Lattice gas on the Shastry–Sutherland lattice, with V₁, V₂, V₅ and W

The infinite Shastry–Sutherland lattice has sites (1,−2), (−2,−1), (2,1), (−1,2), repeated with periods (6,0) and (0,6), with metric R² = x² + y². Each site has an occupation n = 0 or 1, and H = Σ V nᵢnⱼ + Σ W nᵢnⱼnₖ, counting each pair once, with couplings labelled by symmetry class. W acts on every image of the right triangle (1,−2), (2,1), (−1,2) (2 per site).

class | R² | example | pairs per site
1 | 8 | (4,−1) to (2,1) | 1/2
2 | 10 | (2,1) to (−1,2) | 2
5 | 34 | (1,−2) to (−4,1) | 2

Bound the least energy per site E₀ at each density θ from 0 to 1, for (V₁, V₂, V₅, W) = (5, −2, 1, 1), (4, 1, −1, 1), (10, 4, −8, 1), (10, 4, 4, −3) and (4, 1, 1, −1).

With spatial averages θ = ⟨n⟩, P = ⟨nᵢnⱼ⟩ and T = ⟨nᵢnⱼnₖ⟩, the energy per site is E = (1/2)V₁P₁ + 2V₂P₂ + 2V₅P₅ + 2WT. An inequality that holds in every state of a small cluster can be averaged over all the cluster's symmetry images. That makes it a linear constraint on these moments in any configuration, periodic or not. Below, a, b, c, … are the values on a cluster's sites, in order, and brackets give the classes of their pairs. Coexisting domains of two structures attain the chord between their points (θ, E). Kanamori's method proves a chord to be E₀ by writing E minus the chord as a sum of nonnegative terms.

For (5, −2, 1, 1), E = (5/2)P₁ − 4P₂ + 2P₅ + 2T. A search of periodic cells suggests these structures, with moments (θ, P₁, P₂, P₅, T):
I: the empty lattice; (0, 0, 0, 0, 0); E = 0
II: particles only where y ≡ 1, 2 mod 9 (12-site cell); (1/3, 0, 1/6, 0, 0); E = −2/3
III: particles only where y ≡ 1 mod 3 (4-site cell); (1/2, 0, 1/4, 1/4, 0); E = −1/2
IV: vacancies only where y ≡ 1, 2 mod 9 (12-site cell); (2/3, 1/3, 1/2, 1/3, 1/3); E = 1/6
V: the full lattice; (1, 1, 1, 1, 1); E = 5/2

On the right triangle a (1,−2), b (2,1), c (−1,2) [ab, bc in class 2; abc in T], L₁ = ⟨b(1−a)(1−c)⟩ = θ − 2P₂ + T ≥ 0.
Chord I–II is exact, as E + 2θ = 2L₁ + (5/2)P₁ + 2P₅ ≥ 0.
On the triangle a (4,−1), b (−1,2), c (1,4) [bc in class 1; ab, ac in 5], the integer N = a+b+c has ⟨N⟩ = 3θ and ⟨N²⟩ = 3θ + 2P₁ + 4P₅, so (N−1)(N−2) ≥ 0 gives L₂ = 1 − 3θ + P₁ + 2P₅ ≥ 0.
Chord II–III is exact, as E − (θ − 1) = 2L₁ + L₂ + (3/2)P₁ ≥ 0.
On (4,−1), (2,1) [in class 1], L₃ = ⟨(1−a)(1−b)⟩ = 1 − 2θ + P₁ ≥ 0.
Chord III–IV is exact, as E − (4θ − 5/2) = 2L₁ + L₂ + (3/2)L₃ ≥ 0.
On (1,−2), (−4,1) [in class 5], L₄ = ⟨(1−a)(1−b)⟩ = 1 − 2θ + P₅ ≥ 0.
Chord IV–V is exact, as E − (7θ − 9/2) = 2L₁ + (5/2)L₃ + 2L₄ ≥ 0.

So at chemical potential μ the ground state has θ = 1/3 for −2 < μ < 1, θ = 1/2 for 1 < μ < 4 and θ = 2/3 for 4 < μ < 7. A linear program at fixed θ also bounds E₀, starting from the range that the one-site moment leaves each term alone (Fréchet's inequalities). The table gives its bound at the θ of II, III and IV as larger clusters are admitted, and the worst gap there, relative to the 7/8 by which III beats a random arrangement with the same θ, which has E = 3/8.

θ | 1/3 | 1/2 | 2/3 | gap
each term alone (Fréchet) | −4/3 | −2 | −7/6 | 171%
plus L on ≤ 3 sites | −2/3 | −1/2 | 1/6 | 0

For (4, 1, −1, 1), E = 2P₁ + 2P₂ − 2P₅ + 2T. The candidates are:
I: θ = 0, E = 0
VI: particles only where y ≡ 1, 5 mod 9 (12-site cell); (1/3, 0, 0, 1/6, 0); E = −1/3
III: θ = 1/2, E = 0
VII: vacancies only where y ≡ 1, 5 mod 9 (12-site cell); (2/3, 1/3, 1/3, 1/2, 1/6); E = 2/3
VIII: vacancies only where y ≡ 1, 8 mod 12 (8-site cell); (3/4, 1/2, 1/2, 5/8, 1/4); E = 5/4
V: θ = 1, E = 4

On the sites of L₂, (b+c−a)(b+c−a−1) ≥ 0 gives L₅ = θ + P₁ − 2P₅ ≥ 0.
Chord I–VI is exact, as E + θ = L₅ + P₁ + 2P₂ + 2T ≥ 0.
On (2,1), (−1,2), (1,4) [bc in 1; ab, ac in 2], (a+b+c−1)(a+b+c−2) ≥ 0 gives L₆ = 1 − 3θ + P₁ + 2P₂ ≥ 0.
Chord VI–III is exact, as E − (2θ − 1) = L₅ + L₆ + 2T ≥ 0.
On the square a (1,−2), b (−2,−1), c (2,1), d (−1,2), add these lines, whose means follow the arrows:
  −(a + b + c + d) → −4θ
  abc + abd + acd + bcd → 4T
Over 2⁴ states the least sum is −2, so L₇ = 1 − 2θ + 2T ≥ 0.
Chord III–VII is exact, as E − (4θ − 2) = L₅ + L₆ + L₇ ≥ 0.
On (2,1), (−1,2) [in class 2], L₈ = ⟨(1−a)(1−b)⟩ = 1 − 2θ + P₂ ≥ 0.
Chord VII–VIII is exact, as E − (7θ − 4) = L₃ + L₅ + L₇ + 2L₈ ≥ 0.
Chord VIII–V is exact, as E − (11θ − 7) = 2L₁ + L₃ + L₅ + 6L₈ ≥ 0.
So θ = 1/3 for −1 < μ < 2, θ = 1/2 for 2 < μ < 4, θ = 2/3 for 4 < μ < 7 and θ = 3/4 for 7 < μ < 11. At θ = 2/3 the linear program's bound, with Fréchet's inequalities always kept, drops from 2/3 to 1/3 without L₅ and 1/3 without L₇. No other single L matters there.

For (10, 4, −8, 1), E = 5P₁ + 8P₂ − 16P₅ + 2T. The candidates are:
I: θ = 0, E = 0
VI: θ = 1/3, E = −8/3
IX: particles only where y ≡ 1, 4, 8, 11 mod 12 (8-site cell); (1/2, 1/4, 1/8, 3/8, 0); E = −15/4
VII: θ = 2/3, E = −10/3
VIII: θ = 3/4, E = −3
V: θ = 1, E = −1

On a (4,−1), b (2,1), c (−1,2), d (1,4) [ab, cd in 1; bc, bd in 2; ac, ad in 5], N = b+c+d−a has ⟨N⟩ = 2θ and ⟨N²⟩ = 4θ + 4P₂ − 4P₅, so N(N−1) ≥ 0 gives L₉ = θ + 2P₂ − 2P₅ ≥ 0.
Chord I–VI is exact, as E + 8θ = 5L₅ + 3L₉ + 2P₂ + 2T ≥ 0.
Chord VI–IX is exact, as E − (−(13/2)θ − 1/2) = (9/2)L₅ + (1/2)L₆ + (7/2)L₉ + 2T ≥ 0.
On the sites of L₉, N = b+c+d−a has ⟨N⟩ = 2θ and ⟨N²⟩ = 4θ + 4P₂ − 4P₅, so (N−1)(N−2) ≥ 0 gives L₁₀ = 1 − θ + 2P₂ − 2P₅ ≥ 0.
Chord IX–VII is exact, as E − ((5/2)θ − 5) = (9/2)L₅ + (1/2)L₆ + L₇ + (7/2)L₁₀ ≥ 0.
Chord VII–VIII is exact, as E − (4θ − 6) = L₃ + 4L₅ + L₇ + 4L₁₀ ≥ 0.
Chord VIII–V is exact, as E − (8θ − 9) = 2L₁ + 3L₃ + 2L₅ + 6L₁₀ ≥ 0.
So θ = 1/3 for −8 < μ < −13/2, θ = 1/2 for −13/2 < μ < 5/2, θ = 2/3 for 5/2 < μ < 4 and θ = 3/4 for 4 < μ < 8. At θ = 1/2 the linear program's bound drops from −15/4 to −6 without L₅ and −4 without L₆. No other single L matters there.

For (10, 4, 4, −3), E = 5P₁ + 8P₂ + 8P₅ − 6T. The candidates are:
I: θ = 0, E = 0
X: particles only where x + y ≡ 2 mod 3 (4-site cell); (1/4, 0, 0, 0, 0); E = 0
XI: particles only where 4x + 3y ≡ 1, 2, 7, 10, 14, 17, 22, 23 mod 30 (20-site cell); (2/5, 0, 1/5, 1/10, 1/5); E = 6/5
XII: particles only where x ≡ 1 mod 2 (4-site cell); (1/2, 1/2, 0, 0, 0); E = 5/2
XIII: vacancies only where x − y ≡ 1, 11 mod 12 (8-site cell); (3/4, 1/2, 1/2, 1/2, 1/2); E = 15/2
V: θ = 1, E = 15

On (1,−2), (2,1), (−1,2) [ab in class 2; abc in T], L₁₁ = ⟨ab(1−c)⟩ = P₂ − T ≥ 0.
Chord I–X is exact, as E = 6L₁₁ + 5P₁ + 2P₂ + 8P₅ ≥ 0.
On a (−1,−4), b (1,−2), c (−2,−1), d (4,−1), e (−4,1), f (2,1), g (−1,2), k (1,4), add:
  −2(a + b + c + d + e + f + g + k) → −16θ
  2(ab + ce + df + gk) → 8P₁
  2(bc + bf + cg + fg) → 8P₂
  2(ad + ae + af + be + ck + dg + dk + ek) → 16P₅
  −(bcf + bcg + bfg + cfg) → −4T
Over 2⁸ states the least sum is −4, so L₁₂ = 1 − 4θ + 2P₁ + 2P₂ + 4P₅ − T ≥ 0.
Chord X–XI is exact, as E − (8θ − 2) = 4L₁₁ + 2L₁₂ + P₁ ≥ 0.
On the sites of L₉, N = a+b+c+d has ⟨N⟩ = 4θ and ⟨N²⟩ = 4θ + 4P₁ + 4P₂ + 4P₅, so (N−1)(N−2) ≥ 0 gives L₁₃ = 1 − 4θ + 2P₁ + 2P₂ + 2P₅ ≥ 0.
Chord XI–XII is exact, as E − (13θ − 4) = 3L₂ + 6L₁₁ + L₁₃ ≥ 0.
On a (−2,−1), b (4,−1), c (2,1), d (−1,2), e (1,4), add:
  −(a + c) − 2(b + d + e) → −8θ
  bc + de → 2P₁
  ad + cd → 2P₂
  ae + bd + be → 3P₅
  −acd → −T
Over 2⁵ states the least sum is −3, so L₁₄ = 3 − 8θ + 2P₁ + 2P₂ + 3P₅ − T ≥ 0.
On a (1,−2), b (−2,−1), c (−4,1), d (2,1), e (−1,2), f (5,2), g (−5,4), k (1,4), l (−2,5), m (4,5), add:
  −(b + e + f + g + k + m) − 2c → −8θ
  bc + ek → 2P₁
  2el + ab + ce + cg + df + fm + gl + km − kl → 8P₂
  ac + bg + ck + em → 4P₅
  fl − al → 0, in a further class 7, with R² = 58
  −(abe + bde + cgl + dfm + egl + fkm) − 2cel → −8T
Over 2¹⁰ states the least sum is −3, so L₁₅ = 3 − 8θ + 2P₁ + 8P₂ + 4P₅ − 8T ≥ 0.
Chord XII–XIII is exact, as E − (20θ − 15/2) = 2L₁₄ + (1/2)L₁₅ ≥ 0.
Chord XIII–V is exact, as E − (30θ − 15) = 5L₃ + 8L₄ + 2L₈ + 6L₁₁ ≥ 0.
So θ = 1/4 for 0 < μ < 8, θ = 2/5 for 8 < μ < 13, θ = 1/2 for 13 < μ < 20 and θ = 3/4 for 20 < μ < 30.

For (4, 1, 1, −1), E = 2P₁ + 2P₂ + 2P₅ − 2T. The candidates are:
I: θ = 0, E = 0
XIV: particles only at (10,−7), (1,−2), (−2,−1), (10,−1), (2,1), (−1,2), (8,7), (−7,8), (−1,8), (7,10), with periods (18,0), (0,18) (36-site cell); (5/18, 0, 1/9, 0, 1/9); E = 0
XV: particles only at (1,−8), (4,−7), (1,−2), (−2,−1), (2,1), (−1,2), (−4,7), (−1,8), with periods (12,0), (6,18) (24-site cell); (1/3, 0, 1/6, 1/24, 1/6); E = 1/12
XI: θ = 2/5, E = 1/5
XVI: particles only where 3x + y ≡ 1, 11 mod 12 (8-site cell); (1/2, 0, 1/4, 1/4, 1/4); E = 1/2
XIII: θ = 3/4, E = 2
V: θ = 1, E = 4

Chord I–XIV is exact, as E = 2L₁₁ + 2P₁ + 2P₅ ≥ 0.
On a cluster of 10 sites, optimized weights (not listed), checked on all 2¹⁰ states, give L₁₆ = 2 − 6θ + 11P₁ + 15P₂ + 12P₅ − 18T ≥ 0.
Chord XIV–XV is exact, as E − ((3/2)θ − 5/12) = (1/4)L₁₁ + (1/4)L₁₂ + (1/12)L₁₆ + (7/12)P₁ ≥ 0.
On the sites of L₆, (b+c−a)(b+c−a−1) ≥ 0 gives L₁₇ = θ + P₁ − 2P₂ ≥ 0.
Chord XV–XI is exact, as E − ((7/4)θ − 1/2) = (3/2)L₁₁ + (1/2)L₁₂ + (1/4)L₁₇ + (3/4)P₁ ≥ 0.
Chord XI–XVI is exact, as E − (3θ − 1) = L₂ + 2L₁₁ + P₁ ≥ 0.
On a (1,−2), b (4,−1), c (2,1), d (−1,2) [bc in 1; ab, cd in 2; bd in 5; acd in T], L₁₈ = ⟨a(1−b)(1−d) + a(1−b)(1−c) + bcd(1−a) + (1−a)(1−b)(1−c)(1−d)⟩ = 1 − 2θ + P₁ + P₅ − T ≥ 0.
Chord XVI–XIII is exact, as E − (6θ − 5/2) = (1/2)L₃ + L₁₁ + (1/2)L₁₄ + (1/2)L₁₈ ≥ 0.
Chord XIII–V is exact, as E − (8θ − 4) = 2L₃ + 2L₄ + 2L₁₁ ≥ 0.
So θ = 5/18 for 0 < μ < 3/2, θ = 1/3 for 3/2 < μ < 7/4, θ = 2/5 for 7/4 < μ < 3, θ = 1/2 for 3 < μ < 6 and θ = 3/4 for 6 < μ < 8.

The searches whose results were kept took 1 s.